Moment hierarchy for the spin-3/2 Heisenberg model on the J₁–J₂ diamond lattice, J = (1, 1)

Spins 3/2 sit on the infinite J₁–J₂ diamond lattice. Its 3D cell has two sites (A1, A2), and A2(1,0,0) is A2 shifted by (1,0,0) cells. Each cell's 16 bonds form two symmetry classes:
class 1, J₁ = 1: A1–A2, A1–A2(1,0,0), A1–A2(0,1,0), A1–A2(0,0,−1) (first neighbours, making a connected net)
class 2, J₂ = 1: A1–A1(1,0,0), A1–A1(0,1,0), A1–A1(0,0,1), A1–A1(1,−1,0), A1–A1(1,0,1), A1–A1(0,1,1), A2–A2(1,0,0), A2–A2(0,1,0), A2–A2(0,0,1), A2–A2(1,−1,0), A2–A2(1,0,1), A2–A2(0,1,1) (second neighbours, making separate nets)
H = Σ J Sᵢ·Sⱼ counts each bond once, with ħ = 1. Bound the ground-state energy per site, e.

Bounds and proved ranges are rounded outwards (lower ends down, upper ends up). Gaps and percentages come from the printed numbers.

Let c₁, c₂ be the means of ⟨S·S⟩ over each class. Then e = 2c₁ + 6c₂. Squares give a first bound. Their four-spin terms cancel by S×S = iS, and an unbonded pair is given its extreme S·S.
Let S be A1's spin, and L₁ the sum over A2, A2(1,0,0), A2(0,1,0), A2(0,0,−1) and L₂ the sum over A1(1,0,0), A1(−1,0,0), A1(0,1,0), A1(0,−1,0), A1(0,0,1), A1(0,0,−1), A1(1,−1,0), A1(−1,1,0), A1(1,0,1), A1(−1,0,−1), A1(0,1,1), A1(0,−1,−1). For U = 0.75 S + 2.5 L₁ + iS×L₁ and V = 1.87 + S·L₁,
  0 ≤ U†·U + V² = 5.606275 + 9.99 S·L₁ + 10L₁².
On average S·L₁ = 4c₁ and L₁² = 15 + 12c₂, so 39.96 c₁ + 120c₂ ≥ −155.606275.
Multiplying by 0.05 gives e ≥ −7.78032 + R, with the remainder R = 0.002 c₁. Since c₁ ≥ −15/4, R ≥ −0.0075. So e ≥ −7.7879.

Any state bounds e from above. These repeat a unit along the given cell vectors, perhaps with commuting or disjoint gates on top, so that interval arithmetic can evaluate them on the infinite lattice.
optimized unit | repeated by | e ≤
22 unentangled spins | (2,−1,2) (1,2,0) (1,−1,−1) | −4.7807
ten spins with 80 commuting gates exp(−iθSᶻSᶻ), one a bond, in local axes | (1,0,0) (1,−1,1) (0,2,3) | −5.2838
two 8-site and one 6-site cluster | (2,−1,2) (1,2,0) (1,−1,−1) | −4.9693
two 8-site and one 6-site cluster joined by eleven 2-site gates | (2,−1,2) (1,2,0) (1,−1,−1) | −5.0194

The matrix ⟨P†Q⟩ over any list of operators is positive semidefinite in every state. A ground state averaged over symmetries keeps its energy, so entries can be equated under translations and 48 point operations, and many vanish or coincide by spin symmetries and time reversal. Optimizing over the remaining entries, or moments, is a semidefinite program, whose dual certificate is verified in interval arithmetic. The list is centred on A1, with 1 included, and reach is the sum of an operator's sites' distances from the centre, in bonds. For example, with A1, A2, A1(1,0,0) as sites 0 to 2, the matrix's real part, summed over components, includes
P \ Q | S₀ | S₁ | S₂ | iS₀×S₁ | iS₀×S₂
S₀ | 15/4 | c₁ | c₂ | −c₁ | −c₂
S₁ | c₁ | 15/4 | ⟨S₁·S₂⟩ | c₁ | 0
S₂ | c₂ | ⟨S₁·S₂⟩ | 15/4 | 0 | c₂
iS₀×S₁ | −c₁ | c₁ | 0 | 225/16 − c₁ − ⟨(S₀·S₁)²⟩ | (15/4)⟨S₁·S₂⟩ − Re⟨(S₀·S₁)(S₀·S₂)⟩
iS₀×S₂ | −c₂ | 0 | c₂ | (15/4)⟨S₁·S₂⟩ − Re⟨(S₀·S₁)(S₀·S₂)⟩ | 225/16 − c₂ − ⟨(S₀·S₂)²⟩

rung | operators added (how many) | moments | e ≥ | relative gap to −5.2838 | uncertified c₁, c₂ | seconds
1 | Sᵢ to reach 1 (17) | 7 | −7.9688 | 51% | −0.47, −1.17 | <0.1
2 | Sᵢ·Sⱼ on bonds to reach 2 (58) | 72 | −7.9688 | 51% | −0.47, −1.17 | <0.1
3 | Sᵢ×Sⱼ on bonds to reach 2 (58) | 152 | −6.8177 | 29% | −0.47, −0.98 | <0.1
4 | rank-2 SᵢSⱼ on bonds to reach 2 (58) | 152 | −6.8168 | 29% | −0.48, −0.98 | 0.1
5 | products of spins two steps apart to reach 2 (432) | 1204 | −6.1564 | 17% | −0.44, −0.88 | 3
6 | Sᵢ to reach 3 (239); Sᵢ·Sⱼ on bonds to reach 3 (214); rank-2 SᵢSⱼ on bonds to reach 3 (214) | 2753 | −5.9637 | 13% | −0.46, −0.84 | 23
Rank 2 is the symmetric traceless part of the tensor product, and pairs two steps apart get all three products. Here and below, a list inherits the bound of any list that it contains, where that is higher than its own solve gave.

Starting from rung 5's −6.1564, each group of operators is either dropped or extended by one shell, and the extensions' gains were used to choose rung 6:
operators | e ≥ if dropped | next reach (how many) | moments | e ≥ if extended
Sᵢ | −7.6275 | 2 (83) | 1204 | −6.1085
Sᵢ·Sⱼ on bonds | −6.5866 | 3 (214) | 1716 | −6.1564
Sᵢ×Sⱼ on bonds | −6.9776 | 3 (214) | 2207 | −6.1564
rank-2 SᵢSⱼ on bonds | −6.1564 | 3 (214) | 2703 | −6.1564
products of spins two steps apart | −6.8168 | not run | – | –
Dropping Sᵢ costs most, 1.4711 or 169% of that rung's gap. Of the extensions that were run, that of Sᵢ gains most, 0.0479 or 5.5% of that rung's gap.

Rung 6 raises the −7.7879 worked out above to −5.9637, with a separate certificate that isn't printed. So −5.9637 ≤ e ≤ −5.2838, which is 0.5031 to 1.1830 below the unentangled state's −4.7807. Minimizing and maximizing a mean under rung 5 and e ≤ −5.2838 bounds it too.
symmetry-averaged mean | rung 6, uncertified | best trial state | proved range
c₁ | −0.459 | −0.280 | −1.079 to 0.178
c₂ | −0.841 | −0.787 | −0.952 to −0.521
S·S on A1–A2(1,1,0) (2 steps) | 0.327 | not run | −0.303 to 0.937
S·S on A1–A1(1,1,1) (2 steps) | 0.920 | not run | ≥ −0.703
S·S on A1–A2(1,1,−1) (3 steps) | −0.475 | not run | ≥ −3.651
S·S on A1–A2(1,−1,1) (3 steps) | −0.588 | not run | −1.746 to 0.838

At other values of J₂, rung 5 and a state with commuting gates, its repeating unit and angles chosen afresh for each row, give these bounds, beside the rung's uncertified means:
J₂ | e ≥ | e ≤ | relative gap | c₁ | c₂ | S·S on A1–A2(1,1,0)
0.25 | −3.1777 | −2.7283 | 16% | −1.59 | 0.01 | 0.41
0.5 | −3.7495 | −3.1772 | 18% | −0.91 | −0.64 | 0.61
0.75 | −4.8760 | −4.1486 | 18% | −0.59 | −0.82 | 0.50
1.25 | −7.4961 | −6.4691 | 16% | −0.36 | −0.90 | 0.33
1.5 | −8.8649 | −7.6604 | 16% | −0.30 | −0.92 | 0.28
2 | −11.6459 | −10.0514 | 16% | −0.22 | −0.93 | 0.22